Moment hierarchy for the spin-1/2 Heisenberg model on the square-octagon lattice with centred squares, J = (1, 1, 0.4)

Spins 1/2 sit on the infinite square-octagon lattice with centred squares. Its 2D cell has five sites (A1 to A4, B), and A3(0,−1) is A3 shifted by (0,−1) cells. Each cell's ten bonds form three symmetry classes:
class 1, J₁ = 1: A1–A2, A1–A4, A2–A3, A3–A4 (making squares)
class 2, J₂ = 1: A1–A3(0,−1), A2–A4(1,0) (making dimers)
class 3, J₃ = 0.4: A1–B, A2–B, A3–B, A4–B (spokes, making four-arm stars)
H = Σ J Sᵢ·Sⱼ counts each bond once, with ħ = 1. Bound the ground-state energy per site, e.

Bounds and proved ranges are rounded outwards (lower ends down, upper ends up), and a tiny safety margin can shift even round values. Gaps and percentages come from the printed numbers.

Let c₁, c₂, c₃ be the means of ⟨S·S⟩ over each class. Then e = 0.8 c₁ + 0.4 c₂ + 0.32 c₃. Squares give a first bound. Their four-spin terms cancel by S×S = iS, and an unbonded pair is given its extreme S·S.
Let S be A1's spin, and L₁ the sum over A2, A4, L₂ the spin of A3(0,−1) and L₃ the spin of B. For U = −2.54 S − 0.5 L₁ − 0.5 L₂ − 0.25 L₃ + iS×(L₁ + L₂ + 0.5 L₃) and V = 1.27 + S·(L₁ + L₂ + 0.5 L₃),
  0 ≤ U†·U + V² = 6.4516 + 8.16 S·L₁ + 8.16 S·L₂ + 4.58 S·L₃ + L₁² + 2L₁·L₂ + L₁·L₃ + L₂² + L₂·L₃ + 0.25 L₃².
On average S·L₁ = 2c₁, S·L₂ = c₂, S·L₃ = c₃, L₁² ≤ 2, L₁·L₂ ≤ 0.5, L₁·L₃ = 2c₃, L₂² = 0.75, L₂·L₃ ≤ 0.25 and L₃² = 0.75, so 16.32 c₁ + 8.16 c₂ + 6.58 c₃ ≥ −10.6391.
Multiplying by 0.04902 gives e ≥ −0.52153 + R, with the remainder R = −0.000007 c₁ − 0.000004 c₂ − 0.00256 c₃ (rounded away from zero). Since c₁ ≤ 1/4, c₂ ≤ 1/4 and c₃ ≤ 1/4, R ≥ −0.00065. So e ≥ −0.5222.

Any state bounds e from above. These repeat a unit along the given cell vectors, perhaps with commuting or disjoint gates on top, so that interval arithmetic can evaluate them on the infinite lattice.
optimized unit | repeated by | e ≤
ten unentangled spins | (1,1) (1,−1) | −0.304 + 10⁻⁶
ten spins with 20 commuting gates exp(−iθSᶻSᶻ), one a bond, in local axes | (1,1) (1,−1) | −0.4204
one 10-site cluster | (1,1) (1,−1) | −0.4185
one 10-site cluster joined by two 4-site gates | (1,1) (1,−1) | −0.4410

The matrix ⟨P†Q⟩ over any list of operators is positive semidefinite in every state. A ground state averaged over symmetries keeps its energy, so entries can be equated under translations and 8 point operations, and many vanish or coincide by spin symmetries and time reversal. Optimizing over the remaining entries, or moments, is a semidefinite program, whose dual certificate is verified in interval arithmetic. Lists are centred on A1 and B, with 1 included, and reach is the sum of an operator's sites' distances from the centre, in bonds. For example, with A1, A2, A3(0,−1) as sites 0 to 2, the matrix's real part, summed over components, includes
P \ Q | S₀ | S₁ | S₂ | iS₀×S₁ | iS₀×S₂
S₀ | 3/4 | c₁ | c₂ | −c₁ | −c₂
S₁ | c₁ | 3/4 | ⟨S₁·S₂⟩ | c₁ | 0
S₂ | c₂ | ⟨S₁·S₂⟩ | 3/4 | 0 | c₂
iS₀×S₁ | −c₁ | c₁ | 0 | 3/8 − (1/2)c₁ | (1/2)⟨S₁·S₂⟩
iS₀×S₂ | −c₂ | 0 | c₂ | (1/2)⟨S₁·S₂⟩ | 3/8 − (1/2)c₂

rung | operators added (how many at each centre) | moments | e ≥ | relative gap to −0.4410 | uncertified c₁, c₂, c₃ | seconds
1 | Sᵢ to reach 1 (5+5) | 6 | −0.9121 | 107% | −0.735, −0.750, −0.075 | <0.1
2 | Sᵢ to reach 5 (51+49) | 84 | −0.9121 | 107% | −0.735, −0.750, −0.075 | <0.1
3 | Sᵢ·Sⱼ on bonds to reach 8 (58+56) | 230 | −0.6390 | 45% | −0.509, −0.528, −0.065 | 0.2
4 | Sᵢ×Sⱼ on bonds to reach 8 (58+56) | 520 | −0.4834 | 9.6% | −0.384, −0.382, −0.072 | 0.7
5 | rank-2 SᵢSⱼ on bonds to reach 8 (58+56) | 520 | −0.4834 | 9.6% | −0.384, −0.382, −0.072 | 0.8
6 | products of spins two steps apart to reach 3 (36+42) | 949 | −0.4794 | 8.7% | −0.384, −0.375, −0.070 | 2
7 | three-spin products to reach 3 (60+56) | 1396 | −0.4675 | 6.0% | −0.383, −0.362, −0.050 | 4
8 | Sᵢ·Sⱼ on bonds to reach 14 (170+176); Sᵢ×Sⱼ on bonds to reach 12 (124+116); rank-2 SᵢSⱼ on bonds to reach 12 (124+116); products of spins two steps apart to reach 7 (177+174); three-spin products to reach 5 (100+88) | 4364 | −0.4641 | 5.2% | −0.383, −0.354, −0.050 | 54
Rank 2 is the symmetric traceless part of the tensor product, and pairs two steps apart get all three products. Three-spin products live on connected triples, as Sᵢ(Sⱼ·Sₖ) and Sᵢ·(Sⱼ×Sₖ). The levels of a two-arm star require 2c₁ ≥ −1, but rungs 1, 2 and 3 have −1.470, −1.470 and −1.018. Rung 4 has −0.768.

Starting from rung 7's −0.4675, each group of operators is either dropped or extended by one shell, and the extensions' gains were used to choose rung 8:
operators | e ≥ if dropped | next reach (how many) | moments | e ≥ if extended
Sᵢ | −0.4711 | 6 (71+69) | 1637 | −0.4675
Sᵢ·Sⱼ on bonds | −0.4677 | 9 (82+76) | 1507 | −0.4671
Sᵢ×Sⱼ on bonds | −0.4729 | 9 (82+76) | 1617 | −0.4669
rank-2 SᵢSⱼ on bonds | −0.4675 | 9 (82+76) | 1728 | −0.4675
products of spins two steps apart | −0.4685 | 4 (81+78) | 1713 | −0.4669
three-spin products | −0.4794 | 4 (80+88) | 1587 | −0.4672
Dropping three-spin products costs most, 0.0119 or 45% of that rung's gap. Adding Sᵢ·Sⱼ on bonds gained 0.2731 at first, but only 0.0002 of that is lost by dropping them now.

Rung 8 raises the −0.5222 worked out above to −0.4641, with a separate certificate that isn't printed. So −0.4641 ≤ e ≤ −0.4410, which is 0.1370 to 0.1601 below the unentangled state's −0.304. Diagonalizing 20 sites with periods (2,0) (0,2) gives an uncertified −0.4615. Minimizing and maximizing a mean under rung 7 and e ≤ −0.4410 bounds it too.
symmetry-averaged mean | rung 8, uncertified | best trial state | proved range
c₁ | −0.383 | −0.378 | −0.477 to −0.235
c₂ | −0.354 | −0.317 | −0.561 to −0.140
c₃ | −0.050 | −0.036 | −0.160 to 0.038
S·S on A1–A3 (2 steps) | 0.220 | not run | ≥ 0.105
S·S on A1–B(0,−1) (2 steps) | 0.034 | not run | −0.184 to 0.184
S·S on A1–A1(1,0) (3 steps) | −0.149 | not run | −0.309 to 0.083
S·S on A1–A1(0,1) (3 steps) | −0.159 | not run | not run
S·S on A1–A3(1,−1) (4 steps) | 0.139 | not run | not run

At other values of J₃, rung 7 and a state with commuting gates, its repeating unit and angles chosen afresh for each row, give these bounds, beside the rung's uncertified means:
J₃ | e ≥ | e ≤ | relative gap | c₁ | c₂ | c₃ | S·S on A1–A3
−0.2 | −0.4614 | −0.4163 | 11% | −0.40 | −0.35 | 0.02 | 0.22
0 | −0.4599 | −0.4153 | 11% | −0.40 | −0.35 | 0.00 | 0.22
0.2 | −0.4617 | −0.4165 | 11% | −0.40 | −0.35 | −0.02 | 0.22
0.6 | −0.4781 | −0.4277 | 12% | −0.36 | −0.38 | −0.08 | 0.22
0.8 | −0.4946 | −0.4389 | 13% | −0.32 | −0.39 | −0.12 | 0.22
1.2 | −0.5468 | −0.4735 | 15% | −0.24 | −0.41 | −0.20 | 0.21